Six spin-polarized electrons on Haldane's sphere at 2l = 12 with V₁ repulsion

N = 6 spin-polarized electrons share the 13 orbitals of one Landau level on a sphere, a finite shell with l = 6. That is one flux quantum above the value 2l = (5/2) N − 4 of Jain's ν = 2/5 state. With n_m the number of pairs of angular momentum 2l − m (m odd), and Haldane's pseudopotentials V_m as coefficients,
H = n₁.
Bound the ground-state energy E.

Bounds are rounded outwards (lower ones down, upper ones up), and the certificate's constant down. Gaps come from the printed numbers.

The 6 numbers n_m ≥ 0 sum to 15. Spread evenly over the pair states they give 4.423, the mean energy of all 1,716 states. The occupations 1000111100001 of the L_z orbitals give E ≤ 2.541. An unrestricted determinant (40 ms) gives E ≤ 2.232. The best vector in 94 occupation states (10 ms) gives E ≤ 1.460. Gaps to the best upper bound are given as shares of the 2.963 gained below that mean.

Minimizing ⟨H⟩ over mean n_m, under conditions that every state obeys, bounds E from below. The rank-k density multipole has the square G_k = 6 + 2 Σ R_k(m) n_m ≥ 0, where the 6j symbol in R_k(m) = 13(−1)^m{6 6 12−m; 6 6 k} makes it a polynomial in x = (12 − m)(13 − m)/84 − 1: R₁ = x, R₂ = (84 x² + x − 28)/55.
The G_k with k ≤ 6 leave the bound at the trivial 0.
With G₁, …, G₈ alone, the minimum 0.082 has n₁ ≈ 0.0829, n₃ ≈ 9.39, n₅ ≈ 2.39, n₉ ≈ 1.20 and n₁₁ ≈ 1.94, where R₈ ≈ −0.027, −0.305, −0.076, −0.188, 0.143 and G₁ = G₂ = G₇ = G₈ = 0. Dually, with rounded multipliers, every V_m ≥ 0.4668 + 0.9969 R₁ + 0.5841 R₂ + 0.2935 R₇ + 0.4322 R₈, and Σ R_k n_m ≥ −3, so E ≥ 15·0.4668 − 3·2.3067 ≥ 0.081.
Each row gives the bound, and the multipole that its minimum violates most, both from unrounded n_m.
conditions | E ≥ | gap | worst multipole | time
G_k, k ≤ 6 | 0.000 | 49% | G₈ = −1.1 | <1 ms
G_k, k ≤ 8 | 0.082 | 47% | all ≥ 0 | <1 ms

A rounded certificate for the full linear program subtracts
0.498 G₁ + 0.292 G₂ + 0.147 G₇ + 0.216 G₈
from H, leaving the constant −6.91800 and pair energies ≥ 0.46590. So E ≥ 15·0.46590 − 6.91800 ≥ 0.070. The best trial state's excess of 1.390 over that sits, by unrounded values, in G₂ (29%), G₈ (24%), G₇ (22%), n₇ (14%) and G₁ (10%), with the other 1% in smaller terms. The unrounded certificate, which isn't printed, proves the stronger 0.082.

For cubic O, O†O + OO† has no three-body part, so it constrains the n_m too. Its positivity for O = a†a†a† (T1: 13 blocks up to 2×2, 20 ms) gives 0.822 (gap 22%). Adding O = a†a†a (T2: 17 blocks up to 6×6, 50 ms) gives 1.131 (gap 11%). In all, 1.131 ≤ E ≤ 1.460, with the lower bound from the run with T2, whose own certificate isn't printed.

The mean n_m at each optimum, and the structure factor from all the unrounded n_m (uncertified):
m | x | spread evenly | linear program | + T1, T2 | best trial
1 | 0.57 | 4.42 | 0.08 | 1.13 | 1.46
3 | 0.07 | 3.65 | 9.39 | 7.24 | 6.74
5 | −0.33 | 2.88 | 2.39 | 2.57 | 2.86
7 | −0.64 | 2.12 | 0 | 1.38 | 1.33
9 | −0.86 | 1.35 | 1.20 | 1.64 | 1.56
11 | −0.98 | 0.58 | 1.94 | 1.04 | 1.05
G_k/6 for k = 1, …, 12, linear program: 0, 0, 0.20, 2.61, 1.22, 0.68, 0, 0, 0.25, 0.63, 1.13, 0.28.
+ T1, T2: 0.00, 0.20, 0.56, 1.75, 1.22, 0.59, 0.26, 0.22, 0.40, 0.64, 0.73, 0.44.
Best trial: 0.05, 0.23, 0.58, 1.66, 1.09, 0.62, 0.34, 0.26, 0.38, 0.62, 0.74, 0.44.

With the same H and other fluxes:
2l | E ≥ | E ≤
10 | 2.613 | 2.834
11 | 1.736 | 1.739
12 | 1.131 | 1.460
13 | 0.530 | 1.030
The cusp E(11) + E(13) − 2E(12) lies between −0.654 and 0.507, which leaves its sign open.